Weighted cluster bounds for the spinless t–V model on the Laves graph at n = 1/2

Spinless fermions move on an infinite three-dimensional lattice with sites A, B, C and D in each cell. Each cell's bonds, with the far end's cell offset in brackets, are A–B, A–C, A–D, B–C(1,0,0), C–D(0,1,0), D–B(0,0,1). Each site has three bonds.

  H = Σ_bonds [−t T_ij + V q_i q_j],

with T_ij = c†_i c_j + h.c. and q_i = n_i − ½. Here t = 1 and V = 2. There are n = 1/2 fermions per site, or 2 per cell, and e is the ground-state energy per site. How well do clusters of 2 to 14 sites bound e from below?

Bounds are rounded outwards (lower ones down, upper ones up), and a tiny safety margin can shift even round values. Unless stated otherwise, gaps and percentages come from the printed numbers.

Single bonds. First write H as a sum of two-site operators h.
  6 per cell: h = −T_12 + 2 q_1 q_2. With N = 0 to 2 fermions the lowest levels are 0.5, −1.5 and 0.5.
The minima add, so e ≥ 6 × (−1.5)/4 = −2.2500.

Upper bounds come from trial states. Uncorrelated sites, filled at random, have energy 0. A Hartree–Fock state in a doubled cell (densities that differ by up to 0.73 on equivalent sites) gives e ≤ −1.0718. Separate rods holding 5/6 of the bonds, in matrix-product states of bond dimension 50, give e ≤ −1.0089. A gap is the distance from a lower bound to −1.0718, relative to the energy 1.0718 gained over the uncorrelated sites.

Anderson's clusters. Averaging a ground state over the lattice's symmetries keeps its energy and gives equivalent terms equal means. All sites are equivalent. So if a cluster operator h has the same total coefficient, for each type of term, as one cell of H, then 4e = ⟨h⟩, which is at least the lowest level λ of h over all sectors of particle number. Particle–hole symmetry makes a chemical potential unnecessary. A cluster's means refer to the lowest state of h, or to a mixture if there are several. The table gives the lower bound on e when each total is shared equally, and when the shares are optimized. Sites are named by position, so B100 is site B of cell (1,0,0).
row | sites | shape | bonds | largest sector | equal weights | optimized | gap | seconds
(a) | A000 B000 C000 | path | 2 | 3 | −1.5001 | −1.5001 | 40% | <0.1
(b) | A000 B000 C000 D000 | star | 3 | 6 | −1.2501 | −1.2501 | 17% | <0.1
(c) | A000 B000 C000 D000 B001 | tree | 4 | 10 | −1.3879 | −1.2321 | 15% | <0.1
(d) | B000 A100 B100 C100 D100 D110 | tree | 5 | 20 | −1.2688 | −1.2092 | 13% | <0.1
(e) | A000 B000 C000 D000 B001 D010 C100 | tree | 6 | 35 | −1.4129 | −1.2241 | 14% | <0.1
(f) | A000 B000 A100 C100 A110 D110 B111 | tree | 6 | 35 | −1.3550 | −1.2027 | 12% | 0.1
(g) | A000 B000 A100 C100 A110 D110 A111 B111 | tree | 7 | 70 | −1.4279 | −1.2025 | 12% | 0.2
(h) | B010 C100 A110 B110 C110 D110 B111 D120 | tree | 7 | 70 | −1.2685 | −1.1835 | 10% | 0.1
(i) | A000 B000 C000 A010 B010 D010 A110 C110 D110 | path | 8 | 126 | −1.4012 | −1.3547 | 26% | 0.2
(j) | A000 B000 A100 B100 C100 D100 A110 D110 B111 | tree | 8 | 126 | −1.2597 | −1.1718 | 9.3% | 0.2
(k) | A000 B000 C000 A010 B010 D010 C100 A110 C110 D110 | 10-ring | 10 | 252 | −1.3547 | −1.3547 | 26% | <0.1
(l) | B011 C101 D110 A111 B111 C111 D111 B112 D121 C211 | tree | 9 | 252 | −1.2115 | −1.1492 | 7.2% | 0.2
(m) | A000 B000 C000 D000 B001 D010 B011 C101 A111 B111 C111 D111 | 10-ring, two dangling sites | 12 | 924 | −1.3085 | −1.2237 | 14% | 0.9
(n) | B001 B011 A101 C101 D110 A111 B111 C111 D111 B112 D121 C211 | tree | 11 | 924 | −1.2219 | −1.1426 | 6.6% | 0.8
(o) | A000 B000 C000 D000 B001 D010 B011 C100 C101 D110 A111 B111 C111 D111 | three 10-rings | 15 | 3432 | −1.2916 | −1.2157 | 13% | 2
(p) | B001 B011 A101 C101 D110 A111 B111 C111 D111 A112 B112 D121 C211 C212 | tree | 13 | 3432 | −1.2111 | −1.1338 | 5.8% | 2
With equal weights (c), (d), (e), (f), (g), (h), (i), (j), (k), (m), (n) and (o) each lose to some smaller cluster. Optimized, (d) with 6 sites beats every equal-weight row. At equal size, optimized (l) beats (k), (n) beats (m) and (p) beats (o) despite having fewer bonds.

Number the sites as listed, from 1. Row (c) has bonds 12 13 14 45. Its optimized weights round to
  h = −3.92(T_12 + T_13)/2 − 1.71 T_14 − 0.37 T_45 + 6.78(q_1 q_2 + q_1 q_3)/2 + 5.51 q_1 q_4 − 0.29 q_4 q_5.
With 0, 1, 2, … fermions the lowest levels are about 3.00, −4.929, −4.928, −4.928, −4.929, 3.00. The proved minimum gives e ≥ −4.9290/4 ≥ −1.2323. A separate certificate, not shown, has less rounded coefficients, and its own minimum over all particle numbers gives −1.2321.

Row (d) has bonds 14 23 24 25 46. Its optimized weights round to
  h = −4.42(T_14 + T_23 + T_25 + T_46)/4 − 1.58 T_24 + 5.97(q_1 q_4 + q_2 q_3 + q_2 q_5 + q_4 q_6)/4 + 6.03 q_2 q_4.
The levels are about 3.00, −3.51, −4.71, −4.836, −4.71, −3.51, 3.00. The proved minimum gives e ≥ −4.8365/4 ≥ −1.2092.

Row (j) has bonds 12 25 34 35 36 58 78 89. In its certificate, h is the sum over rows of the coefficient times the average of the operators.
operators | equal share | mean at equal shares (uncertified) | optimized coefficient, rounded
T_ij, total −6:
  T_12 | 1/8 | 0.81 | −0.28
  T_25 | 1/8 | 0.43 | −0.88
  T_34, T_36, T_78, T_89 | 1/2 | 0.56 | −2.24
  T_35, T_58 | 1/4 | 0.34 | −2.6
q_i q_j, total 12:
  q_1 q_2 | 1/8 | −0.21 | −0.06
  q_2 q_5 | 1/8 | −0.12 | 2.27
  q_3 q_4, q_3 q_6, q_7 q_8, q_8 q_9 | 1/2 | −0.17 | 2.67
  q_3 q_5, q_5 q_8 | 1/4 | −0.13 | 7.12
The levels are about 3.00, −2.88, −4.03, −4.687, −4.659, −4.659, −4.687, −4.03, −2.88, 3.00. The proved minimum gives e ≥ −4.6871/4 ≥ −1.1718. Equal weights let ⟨T_12⟩ exceed ⟨T_35⟩ by 0.47, and the optimum brings both to about 0.49.

Reweighting (j) gains 0.0879, or 47% of its gap at equal weights. By the unrounded bounds of separate runs, reweighting only q_i q_j gives 69% of that gain and only T_ij gives 65%.

The gap 0.1000 of (j) splits among the terms of H by the difference of their uncertified means:
term | coefficient per site | mean in the bound | in the best trial state | part of the gap
T_ij | −1.5 | 0.4877 | 0.3769 | 0.166
q_i q_j | 3 | −0.1467 | −0.1688 | −0.066

Result: −1.1338 ≤ e ≤ −1.0718, a gap of 5.8%. The lower bound comes from row (p), by a separate certificate that is not shown.